Bounds from closed walks for the Falicov–Kimball model on the dice lattice at n = 1

Spin-½ electrons move on an infinite two-dimensional lattice with sites A, B and C in each cell. Each cell's bonds, with the far end's cell offset in brackets, are A–B, B–A(1,0), C–A(1,0), B–A(0,1), C–A(0,1), C–A(1,1). Coordination numbers are 6 for A, and 3 for B and C.

  H = −Σ_bonds t↑ T↑_ij + Σ_sites U d_i,

with T↑_ij = c†_i↑ c_j↑ + h.c., n_i = n_i↑ + n_i↓ and d_i = n_i↑ n_i↓. Here t↑ = 1 and U = 4. There is n = 1 electron per site, with any magnetization, and e is the ground-state energy per site. What do closed walks prove about e and ⟨d⟩?

Bounds are rounded outwards (lower ones down, upper ones up). Gaps come from the printed bounds.

The Langer–Mattis bound. The lattice is bipartite, with A on one side and B and C on the other, so averaging over particle–hole conjugation makes every ⟨n_iσ⟩ = ½. Then b_iσ = (2n_i,−σ − 1)c_iσ has {b, b†} = 1 and ⟨{c, b†}⟩ = 0, so c and b obey Pauli's principle as two orbitals would. Since d = (c†b + b†c)/4 + n_σ/2, H is quadratic in them apart from U/4 per site, and a level ε of the spin-up hopping matrix gives the block [[ε, 1], [1, 0]] for spin up, which takes all of U. Filling the negative levels gives
  e ≥ 1 − avg √(0.25ε² + 1),
where avg is the mean over that matrix's spectrum. Freezing the down spins on either sublattice, with equal probability, puts the up spins in a staggered potential ±2, so
  e ≤ 1 − avg √(0.25ε² + 1). The two expressions agree, so this is the exact energy.

At wave vector k the levels solve ε³ − (6 + 4 cos k₁ + 4 cos k₂ + 4 cos(k₁ − k₂))ε = 0. Let w count the walks of j steps to each site. Then Σw², averaged over the start, is M_2j = avg ε^2j.
  From A, by j:
    1: 1 on C(−1,−1), B(−1,0), C(−1,0), B(0,−1), C(0,−1), B. Σw² = 6.
    2: 6 on A; 2 on A(−1,0), A(−1,1), A(0,−1), A(0,1), A(1,−1), A(1,0). Σw² = 60.
    3: 10 on 6 sites; 4 on 6 sites; 2 on 12 sites. Σw² = 744.
    4: 60 on A; 32 on A(−1,0), A(−1,1), A(0,−1), A(0,1), A(1,−1), A(1,0); 8 on A(−2,1), A(−1,−1), A(−1,2), A(1,−2), A(1,1), A(2,−1); 4 on A(−2,0), A(−2,2), A(0,−2), A(0,2), A(2,−2), A(2,0). Σw² = 10224.
    5: 124 on 6 sites; 72 on 6 sites; 44 on 12 sites; 12 on 12 sites; 8 on 6 sites; 4 on 12 sites. Σw² = 148896.
    6: 744 on A; 480 on 6 sites; 192 on 6 sites; 120 on 6 sites; 24 on 12 sites; 8 on 6 sites. Σw² = 2250816.
  From B (and likewise C), by j:
    1: 1 on A, A(0,1), A(1,0). Σw² = 3.
    2: 3 on B; 2 on C(−1,0), C(0,−1), C; 1 on C(−1,−1), B(−1,0), B(−1,1), C(−1,1), B(0,−1), B(0,1), B(1,−1), C(1,−1), B(1,0). Σw² = 30.
    3: 10 on A, A(0,1), A(1,0); 4 on A(−1,1), A(1,−1), A(1,1); 2 on A(−1,0), A(−1,2), A(0,−1), A(0,2), A(2,−1), A(2,0). Σw² = 372.
    4: 30 on B; 24 on 3 sites; 16 on 6 sites; 14 on 3 sites; 6 on 6 sites; 4 on 6 sites; 2 on 12 sites. Σw² = 5112.
    5: 124 on 3 sites; 72 on 3 sites; 44 on 6 sites; 12 on 6 sites; 8 on 3 sites; 4 on 6 sites. Σw² = 74448.
    6: 372 on B; 320 on 3 sites; 240 on 6 sites; 212 on 3 sites; 128 on 6 sites; 96 on 6 sites; 60 on 6 sites; 56 on 6 sites; 24 on 3 sites; 16 on 6 sites; 12 on 12 sites; 8 on 3 sites; 4 on 12 sites. Σw² = 1125408.
So M_2 = (6 + 2 × 3)/3 = 4, M_4 = (60 + 2 × 30)/3 = 40, M_6 = (744 + 2 × 372)/3 = 496, M_8 = (10224 + 2 × 5112)/3 = 6816, M_10 = 99264 and M_12 = 1500544.

In x = ε², the square root has negative even derivatives and positive odd ones. So Gauss's quadrature overestimates its mean, and Radau's, with an extra node at x = 0, underestimates it.
  One Gauss node, at M_2: e ≥ 1 − √(0.25 × 4 + 1) ≥ −0.4143.
  One Radau node, at M_4/M_2 = 10 with weight M_2²/M_4 = 0.4: 1 − (0.6) × 1 − (0.4)√(0.25 × 10 + 1) gives e ≤ −0.3483.
More nodes are zeros of the orthogonal polynomials P_(j+1) = εP_j − a_j P_(j−1), with a_j = 4, 6, 4, 16/3, 11/3, 127/22. Each sum is of weight × square root, and its bound is certified from unrounded values.
  Gauss, to M_6: x² − 14x + 16 = 0 at 1.25544 and 12.74456; 0.76112 × 1.14624 + 0.23888 × 2.04601 ≈ 1.36118, so e ≥ −0.3612.
  Radau, to M_8: 3x² − 58x + 208 = 0 at 4.756360 and 14.576973; 0.461538 × 1.000000 + 0.391945 × 1.479557 + 0.146517 × 2.155051 ≈ 1.357195, so e ≤ −0.3571.
  Gauss, to M_10: 3x³ − 69x² + 362x − 176 = 0 at 0.54058, 7.03676 and 15.42266; 0.60705 × 1.06543 + 0.28482 × 1.66108 + 0.10813 × 2.20356 ≈ 1.35815, so e ≥ −0.3582.
  Radau, to M_12: 22x³ − 633x² + 5110x − 10096 = 0 at 2.93232, 9.69046 and 16.14995; 0.40254 × 1.00000 + 0.33743 × 1.31646 + 0.18406 × 1.85003 + 0.07597 × 2.24443 ≈ 1.35778, so e ≤ −0.3577.
Walks of 16 steps give −0.35787 ≤ e ≤ −0.35783, and of 24 or 32 steps give −0.35784 ≤ e ≤ −0.35783, in <0.1 s.

Anderson's bound instead spreads one cell of H − μN over equivalent terms of an operator h on the sites B00 C00 A01 B01 A10 A11, numbered from 1, and takes its lowest level over all particle numbers. Sites are named by position, so B10 is site B of cell (1,0). The best weights, at μ = 2, round to
  h = −1.58(T↑_13 + T↑_34)/2 − 0.5(T↑_15 + T↑_46)/2 − 1.83 T↑_23 − 2.09(T↑_25 + T↑_26)/2 + 3.99 d_3 + 0.01(d_5 + d_6)/2 + 1.43(d_1 + d_4)/2 + 6.57 d_2 − 1.99 n_3 − 0.01(n_5 + n_6)/2 − 0.72(n_1 + n_4)/2 − 3.28 n_2.
With 0, 1, 2, … electrons the lowest levels are about 0.00, −4.98, −6.61, −7.10, −7.509, −7.513, −7.517, −7.518, −7.519, −7.11, −6.62, −4.99, 0.00. The proved minimum gives e ≥ [−7.51873 + 2 × 3]/3 ≥ −0.50625. A separate certificate, not shown, has less rounded coefficients, and its own minimum over all particle numbers gives −0.50573.
Below, U varies, and the best bounds' gap is relative to |upper bound|.
U | Langer–Mattis | cluster | upper bound | gap
1 | −0.59972 | −0.83630 | −0.59942 | 0.050%
2 | −0.49501 | −0.70092 | −0.49499 | last digit
4 | −0.35784 | −0.50573 | −0.35783 | last digit
8 | −0.22103 | −0.30466 | −0.22102 | last digit
16 | −0.12054 | −0.16262 | −0.12053 | last digit
The cluster is better in no row.

Thus, at U = 4, −0.35784 ≤ e ≤ −0.35783. The lower bound comes from walks of 32 steps, by a separate certificate that is not shown. Since e is concave in U with slope ⟨d⟩, the chord to U = 8 gives ⟨d⟩ ≥ (−0.22103 + 0.35783)/4 ≥ 0.034, and that to U = 2 gives ⟨d⟩ ≤ (−0.35783 + 0.49501)/2 ≤ 0.069. Uncertified, the exact formula's slope is 0.052, and a mean-field state with about the energy of the upper bound has 0.052.